Boundary terms in a cluster bound for the spinless model with two repulsions on the zigzag ladder at n = 1/2

Spinless fermions move on an infinite one-dimensional lattice. The bonds are of three types:
  α (first neighbours): j–(j+1), with t = 1, V = 1
  β (second neighbours): j–(j+2), with t = 0.3, V = 0.3
  γ (farther pairs): j–(j+3), with t = 0, V = 0.5
Each site has six bonds.

  H = Σ_bonds [−t T_ij + V q_i q_j],

with T_ij = c†_i c_j + h.c. and q_i = n_i − ½. There are n = 1/2 fermions per site, and e is the ground-state energy per site.

Take 7 consecutive sites, numbered 1 to 7. Which equalities between the means of equivalent operators raise its lower bound on e most, starting from equal weights?

Bounds are rounded outwards (lower ones down, upper ones up). Gaps and percentages come from the printed numbers.

Averaging a ground state over the lattice's symmetries keeps its energy and gives equivalent terms equal means. So if a cluster operator h has the same total coefficient, for each type of term, as one cell of H − μ Σ q_i, then e = ⟨h⟩, which is at least the lowest level λ of h over all sectors of particle number. Each bound has its own best μ, and a cluster's means refer to a mixture of the lowest states of h with the right density. The cluster has the bonds α 12 23 34 45 56 67, β 13 24 35 46 57, γ 14 25 36 47. Equal weights give
  h = −(1/6)(T_12 + T_23 + T_34 + T_45 + T_56 + T_67) − 0.06(T_13 + T_24 + T_35 + T_46 + T_57) + (1/6)(q_1 q_2 + q_2 q_3 + q_3 q_4 + q_4 q_5 + q_5 q_6 + q_6 q_7) + 0.06(q_1 q_3 + q_2 q_4 + q_3 q_5 + q_4 q_6 + q_5 q_7) + 0.125(q_1 q_4 + q_2 q_5 + q_3 q_6 + q_4 q_7) − μ[(1/7)(q_1 + q_2 + q_3 + q_4 + q_5 + q_6 + q_7)],
and e ≥ −0.8104 at μ ≈ 0.52. The largest sector has 35 states. Some of the means that should agree are (uncertified)
  T_12 0.785, T_23 0.544, T_34 0.630;
  q_1 q_2 −0.177, q_2 q_3 −0.101, q_3 q_4 −0.128;
  T_13 0.010, T_24 0.047, T_35 0.040;
  q_1 q_4 −0.054, q_2 q_5 −0.035;
  q_1 0.076, q_2 −0.058, q_3 0.001, q_4 −0.040.

Upper bounds come from trial states. Uncorrelated sites, filled at random, have energy 0. A Hartree–Fock state in a doubled cell (densities that differ by up to 0.26 on equivalent sites) gives e ≤ −0.7468. Matrix-product states of bond dimension 16 and 40 give e ≤ −0.7562 and −0.7564. A gap is the distance from a lower bound to −0.7564, relative to the energy 0.7564 gained over the uncorrelated sites.

If operators F and G are equivalent in the lattice, a multiple of F − G may be added to h, and the best one forces ⟨F⟩ = ⟨G⟩. Below, operators are averaged over the permutations generated by (1 7)(2 6)(3 5). For the five types of operator whose means disagree most, among simple ones on up to three orbitals, imposing just the most violated relation gives
  T_12 − T_23, with mean 0.241: e ≥ −0.8018;
  q_1 − q_2, with mean 0.134: e ≥ −0.8064;
  T_25 − T_14, with mean 0.109: e ≥ −0.8086;
  q_1 T_23 − q_2 T_34, with mean 0.087: e ≥ −0.8069;
  q_1 T_56 − q_2 T_67, with mean 0.084: e ≥ −0.8071.
Each step below makes such trials and keeps the best, reoptimizing all coefficients.
step | F | G | ⟨F⟩, ⟨G⟩ before | both after | lower bound | its rise as a share of the starting gap
1 | T_12 | T_23 | 0.785, 0.544 | 0.664 | −0.8018 | 16%
2 | T_25 | T_14 | −0.149, −0.322 | −0.221 | −0.7962 | 10%
3 | q_1 | q_2 | 0.103, −0.064 | 0.021 | −0.7911 | 9.4%
4 | q_1 | q_3 | 0.021, −0.043 | 0.004 | −0.7886 | 4.6%
5 | T_12 | T_34 | 0.644, 0.615 | 0.635 | −0.7870 | 3.0%
6 | q_2 T_34 | q_3 T_45 | 0.010, −0.015 | −0.0002 | −0.7862 | 1.5%
7 | q_3 q_4 | q_1 q_2 | −0.127, −0.144 | −0.131 | −0.7843 | 3.5%
8 | T_26 | T_15 | 0.046, −0.038 | −0.002 | −0.7835 | 1.5%
9 | q_1 T_24 | q_3 T_46 | 0.090, 0.081 | 0.085 | −0.7832 | 0.6%
10 | q_4 T_15 | q_3 T_26 | 0.068, 0.063 | 0.067 | −0.7828 | 0.7%
11 | q_3 T_47 | q_1 T_25 | 0.003, −0.004 | −0.001 | −0.7827 | 0.2%
12 | q_2 T_16 | q_3 T_27 | 0.003, −0.001 | 0.0001 | −0.7827 | 0%

At step 7 the largest mismatch, 0.060 between T_26 and T_15, would have gained 0.0005, against 0.0019 for the one kept. Steps 2, 6, 8, 9, 10, 11 and 12 bring in operators that h did not contain. Rounded to three decimals, the final certificate, at μ = 0.663, adds to h
  −0.066(T_12 − T_23) − 0.107(T_25 − T_14) + 0.098(q_1 − q_2) + 0.044(q_1 − q_3) + 0.266(T_12 − T_34) + 0.084(q_2 T_34 − q_3 T_45) + 0.23(q_3 q_4 − q_1 q_2) + 0.03(T_26 − T_15) + 0.086(q_1 T_24 − q_3 T_46) + 0.126(q_4 T_15 − q_3 T_26) + 0.023(q_3 T_47 − q_1 T_25) + 0.02(q_2 T_16 − q_3 T_27).
With 0, 1, 2, … fermions the lowest levels are about 0.78, −0.23, −0.66, −0.782, −0.783, −0.73, −0.60, 0.12. The proved minimum gives e ≥ −0.7828. A separate certificate, not shown, has less rounded coefficients, and its own minimum over all particle numbers gives −0.7827.

Optimizing the weights of H's terms imposes 12 relations and gives −0.7829. Whole families add to that:
family | more relations | lower bound | share of that gap closed
+ q_k T_ij | 30 | −0.7825 | 1.5%
+ q_k q_i q_j | 10 | −0.7827 | 0.8%
+ q_i q_j | 1 | −0.7828 | 0.4%
+ T_ij | 2 | −0.7828 | 0.4%
+ the families on up to two orbitals together | 3 | −0.7827 | 0.8%
+ the families on up to three orbitals together | 43 | −0.7825 | 1.5%
The single families' largest mismatches at the optimized weights are q_3 T_47 0.003 against q_1 T_25 −0.002; q_1 q_2 q_3 0.001 against q_3 q_4 q_5 −0.001; q_1 q_5 0.038 against q_2 q_6 0.036; T_26 0.002 against T_15 −0.004.
The last row took 0.4 s from a warm start, and the twelve chosen relations reach 99.3% of its gain over their starting point.

The gap 0.0261 of the best bound splits among the terms of H by the difference of their uncertified means:
term | coefficient per site | mean in the bound | in the best trial state | part of the gap
T_ij on α bonds | −1 | 0.63800 | 0.62201 | 0.0160
q_i q_j on α bonds | 1 | −0.13144 | −0.12554 | 0.0059
T_ij on β bonds | −0.3 | 0.00000 | 0.00048 | −0.0001
q_i q_j on β bonds | 0.3 | 0.03475 | 0.03016 | −0.0014
q_i q_j on γ bonds | 0.5 | −0.04683 | −0.03570 | 0.0056
These approximate parts add up to 0.0260.

Result: −0.7825 ≤ e ≤ −0.7564, a gap of 3.5%. The lower bound comes from adding the family q_k T_ij, by a separate certificate that is not shown. The best mean-field energy found, −0.7468, is too high by 0.0096 to 0.0357.